Two-electron density-matrix bounds for H₃SiBH with B–Si at 4 Å, (5e, 6o)

The model geometry is Cs, with these bond lengths in Å: B–Si 1.98; B–H1 1.20; Si–H2, Si–H4 1.49; Si–H3 1.50. Angles: H3–Si–B 118°, H2–Si–B 108°, H1–B–Si 143°. Dihedrals: H2–Si–B–H1 122°, H3–Si–B–H1 0°. From there B–Si is set to 4 Å, the pieces moving rigidly. H is the Coulomb Hamiltonian of 5 electrons in the 6 natural orbitals of a ²A′ CASSCF/cc-pVDZ solution, with 9 inner orbitals (7 a′, 2 a″) kept full. This finite model is defined by its integrals in double precision, and its lower bounds say nothing about the continuum.

Orbitals (Cs labels; main atomic weights):
1 (a′): σ(Si–H3); H3 1s 54%, Si 3p 32%
2 (a′): on B; B 2s 70%, B 2p 28%
3 (a′): on Si; Si 3p 75%, Si 3s 17%
4 (a″), 5 (a′): B 2p
6 (a′): σ*(Si–H3); H3 1s 41%, Si 3p 39%

The determinant Φ with occupations |221000⟩ and unpaired spins up lies at −315.7455 hartree. E is H's lowest doublet eigenvalue, in millihartree (mEh) from there, and −E will be called the correlation energy. How closely does each positivity condition bound E, and what does it forbid?

Energy bounds are rounded outwards (lower ones down, upper ones up). The gaps and percentages that follow come from the printed numbers, and are rounded down where marked ≥.

⟨H⟩ is linear in the one- and two-electron density matrices (the moments), so its minimum under conditions that every state obeys is a lower bound, here certified in interval arithmetic. The minimizing moments are called the optimum. With annihilators a, occupations n = a†a and their total N, ⟨B†B⟩ ≥ 0 for any linear combination B of monomials aa (D), a†a† (Q) or a†a (G). For aaa (T1) or a†aa (T2), the three-electron terms cancel in ⟨B†B + BB†⟩ ≥ 0. With S_z = S = 1/2, the sum rules are ⟨X(N↑ − 3)⟩ = ⟨X(N↓ − 2)⟩ = ⟨XS₊⟩ = 0 for X = 1 or a†a. They fix 3 ↑↑, 6 ↑↓ and 1 ↓↓ electron pairs, and 3, 12 and 6 hole pairs. The 578 distinct moments fill blocks of these sizes.
operators | A′ | A″
D, Q, ΔS_z = 0 | 26 | 10
D, Q, ΔS_z = ±1 | 10 | 5
G, ΔS_z = 0 | 52 | 20
G, ΔS_z = ±1 | 26 | 10
T1, ΔS_z = ±1/2 | 55 | 35
T1, ΔS_z = ±3/2 | 10 | 10
T2, ΔS_z = ±1/2 | 195 | 111
T2, ΔS_z = ±3/2 | 55 | 35

H couples Φ by V = 98 mEh to a function with occupations |201200⟩ that lies Δ = 439 above it, so those two alone reach about Δ/2 − √(V² + Δ²/4) = −21. Full CI (115 ²A′ functions) gives a state Ψ with the leading weights |221000⟩ 0.916, |201200⟩ 0.036, |201020⟩ 0.035, |021002⟩ 0.0080, |022001⟩ 0.0010, |211010⟩ 0.00091 and occupations 1.980, 1.854, 1.000, 0.074, 0.073, 0.020. Ψ proves E ≤ −53.3119 and is numerically exact, so a lower bound's gap to that is its own slack. Among cheaper upper bounds, CISD (52 functions) gives −51.93, CISDT (94 functions) gives −51.96 and CISDTQ (113 functions) gives −53.3118, with excitations counted by orbital occupations.

In the ladder, Pauli caps each spin orbital at one electron. An eigenvalue is the least value of a condition's mean square over B with coefficients of norm 1, and the last column has those below −10⁻⁵ of the next two conditions, at each optimum.
conditions | E ≥ | gap | gap over −E | seconds | eigenvalues
D | −1481 | 1427.6881 | 2678% | 0.2 | Q −1.5, G −3.8
D+Pauli | −1124 | 1070.6881 | 2008% | 0.3 | Q −1.0, G −2.7
DQ | −311 | 257.6881 | 483% | 0.3 | G −1.5, T1 −0.50
DG | −53.4346 | 0.1227 | 0.23% | 0.5 | Q −0.0014, T1 −0.0045
DQG | −53.4198 | 0.1079 | 0.20% | 0.7 | T1 −0.0051, T2 −0.012
DQG+T1 | −53.3416 | 0.0297 | 0.056% | 1.1 | T2 −0.0071
DQG+T2 | −53.3122 | 0.0003 | 0.00056% | 5.8 | –
DQG+T1+T2 | −53.3122 | 0.0003 | 0.00056% | 6.8 | –

D alone lets orbital 2 [on B] hold 2.49 electrons, and Pauli closes 25% of the D gap.

The D+Pauli optimum violates Q, for example on orbital 2 [on B]. For B = a†₂↑a†₂↓, B†B = (1−n₂↑)(1−n₂↓) = 1 − n₂↑ − n₂↓ + n₂↑n₂↓ has the mean 0.072 in Ψ, but −0.982 in that optimum. In all, Q closes 76% of the D+Pauli gap. Imposing this inequality alone gives E ≥ −925, or 24% of the gain from Q.

The DQ optimum violates G, for example on orbitals 1 [σ(Si–H3)] and 2 [on B]. For B = a†₁↑a₂↓, B†B = (1−n₁↑)n₂↓ = n₂↓ − n₁↑n₂↓ has the mean 0.009 in Ψ, but −0.400 in that optimum. In all, G closes 99.96% of the DQ gap. Imposing this inequality alone gains next to nothing. All of G on these 2 orbitals gives E ≥ −309, or 0.8% of the gain from G.

The DG optimum violates Q, for example on orbitals 1 [σ(Si–H3)], 3 [on Si], 5 [B 2p] and 6 [σ*(Si–H3)]. Take B₁ = a†₃↑a†₅↑ and B₂ = a†₁↑a†₆↑.
rounded mean of | Ψ | DG
B₁†B₁ = (1−n₃↑)(1−n₅↑) = 1 − n₃↑ − n₅↑ + n₃↑n₅↑ | 0.00142 | 0.00141
B₂†B₂ = (1−n₁↑)(1−n₆↑) = 1 − n₁↑ − n₆↑ + n₁↑n₆↑ | 0.00002 | 0.00004
B₁†B₂ = a₅↑a₃↑a†₁↑a†₆↑ = a†₁↑a†₆↑a₅↑a₃↑ | 0.00007 | −0.00057
In the last column the cross term's size exceeds the Cauchy–Schwarz limit √(0.00141×0.00004) = 0.00024. For B = B₁ + 2B₂, ⟨B†B⟩ = 0.00141 + 4×0.00004 − 4×0.00057 = −0.00071, against 0.00178 in Ψ. In all, Q closes 12% of the DG gap. Imposing this 2×2 block alone gives E ≥ −53.4341, or 3.4% of the gain from Q. All of Q on these 4 orbitals gives E ≥ −53.4275, or 48% of that gain.

The DQG optimum violates T1, for example on orbitals 1 [σ(Si–H3)], 2 [on B] and 4 [B 2p]. Take B₁ = a₂↓a₂↑a₁↓ and B₂ = a₄↓a₄↑a₁↓ (braces are anticommutators).
rounded mean of | Ψ | DQG
{B₁†, B₁} = n₁↓n₂↑n₂↓ + (1−n₁↓)(1−n₂↑)(1−n₂↓) = 1 − n₁↓ − n₂↑ − n₂↓ + n₁↓n₂↑ + n₁↓n₂↓ + n₂↑n₂↓ | 0.917 | 0.932
{B₂†, B₂} = n₁↓n₄↑n₄↓ + (1−n₁↓)(1−n₄↑)(1−n₄↓) | 0.046 | 0.032
{B₁†, B₂} = [n₁↓ + (1−n₁↓)]a†₂↑a†₂↓a₄↓a₄↑ = a†₂↑a†₂↓a₄↓a₄↑ | −0.182 | −0.182
In the last column the cross term's size exceeds the Cauchy–Schwarz limit √(0.932×0.032) = 0.173. For B = B₁ + 5B₂, ⟨B†B + BB†⟩ = 0.932 + 25×0.032 − 10×0.182 = −0.088, against 0.247 in Ψ. In all, T1 closes 72% of the DQG gap. Imposing this 2×2 block alone gives E ≥ −53.4186, or 1.5% of the gain from T1. All of T1 on these 3 orbitals gives E ≥ −53.4185, or 1.7% of that gain.

The DQG optimum violates T2, for example on orbitals 2 [on B], 4 [B 2p] and 6 [σ*(Si–H3)]. Take B₁ = a†₂↓a₆↑a₄↓ and B₂ = a†₄↑a₆↑a₂↑.
rounded mean of | Ψ | DQG
{B₁†, B₁} = (1−n₂↓)n₄↓n₆↑ + n₂↓(1−n₄↓)(1−n₆↑) = n₂↓ − n₂↓n₄↓ − n₂↓n₆↑ + n₄↓n₆↑ | 0.917 | 0.932
{B₂†, B₂} = n₂↑(1−n₄↑)n₆↑ + (1−n₂↑)n₄↑(1−n₆↑) | 0.045 | 0.029
{B₁†, B₂} = [n₆↑ + (1−n₆↑)]a†₄↑a†₄↓a₂↓a₂↑ = a†₄↑a†₄↓a₂↓a₂↑ | −0.182 | −0.182
In the last column the cross term's size exceeds the Cauchy–Schwarz limit √(0.932×0.029) = 0.164. For B = B₁ + 5B₂, ⟨B†B + BB†⟩ = 0.932 + 25×0.029 − 10×0.182 = −0.163, against 0.222 in Ψ. In all, T2 closes 99.7% of the DQG gap. Imposing this 2×2 block alone gives E ≥ −53.4153, or 4.2% of the gain from T2. All of T2 on these 3 orbitals gives E ≥ −53.4139, or 5.5% of that gain.

The DQG+T1 optimum violates T2, for example on orbitals 1 [σ(Si–H3)], 2 [on B] and 4 [B 2p]. Take B₁ = a†₄↓a₂↓a₁↑ and B₂ = a†₂↑a₄↑a₁↑.
rounded mean of | Ψ | DQG+T1
{B₁†, B₁} = n₁↑n₂↓(1−n₄↓) + (1−n₁↑)(1−n₂↓)n₄↓ = n₄↓ + n₁↑n₂↓ − n₁↑n₄↓ − n₂↓n₄↓ | 0.9172 | 0.9281
{B₂†, B₂} = n₁↑(1−n₂↑)n₄↑ + (1−n₁↑)n₂↑(1−n₄↑) | 0.0447 | 0.0340
{B₁†, B₂} = [n₁↑ + (1−n₁↑)]a†₂↑a†₂↓a₄↓a₄↑ = a†₂↑a†₂↓a₄↓a₄↑ | −0.1825 | −0.1825
In the last column the cross term's size exceeds the Cauchy–Schwarz limit √(0.9281×0.0340) = 0.1776. For B = B₁ + 5B₂, ⟨B†B + BB†⟩ = 0.9281 + 25×0.0340 − 10×0.1825 = −0.0469, against 0.2097 in Ψ. In all, T2 closes 99% of the DQG+T1 gap. Imposing this 2×2 block alone gives E ≥ −53.3398, or 6.1% of the gain from T2. All of T2 on these 3 orbitals gives E ≥ −53.3398, or 6.1% of that gain.

The optima's moments, here and above, are uncertified. In this selection, n with no arrow counts both spins.
rounded mean of | Ψ | DQG+T1+T2 | DQG+T1 | DQG | DQ
n₁ | 1.980 | 1.980 | 1.980 | 1.980 | 0.996
n₂ | 1.854 | 1.854 | 1.854 | 1.854 | 1.000
n₃ | 1.000 | 1.000 | 1.000 | 1.000 | 0.952
n₄ | 0.074 | 0.074 | 0.074 | 0.074 | 0.503
n₅ | 0.073 | 0.073 | 0.073 | 0.073 | 0.997
n₆ | 0.020 | 0.020 | 0.020 | 0.020 | 0.553
a†₄↑a†₄↓a₂↓a₂↑ | −0.182 | −0.182 | −0.183 | −0.182 | 0.000
a†₅↑a†₅↓a₂↓a₂↑ | −0.180 | −0.180 | −0.180 | −0.180 | 0.007
a†₆↑a†₆↓a₁↓a₁↑ | −0.093 | −0.093 | −0.093 | −0.093 | 0.000

So −53.3122 ≤ E ≤ −53.3119. CISD provably holds at least 51.93/53.4198 ≥ 97.2% of the correlation energy by DQG, and 51.93/53.3122 ≥ 97.4% by DQG+T1+T2.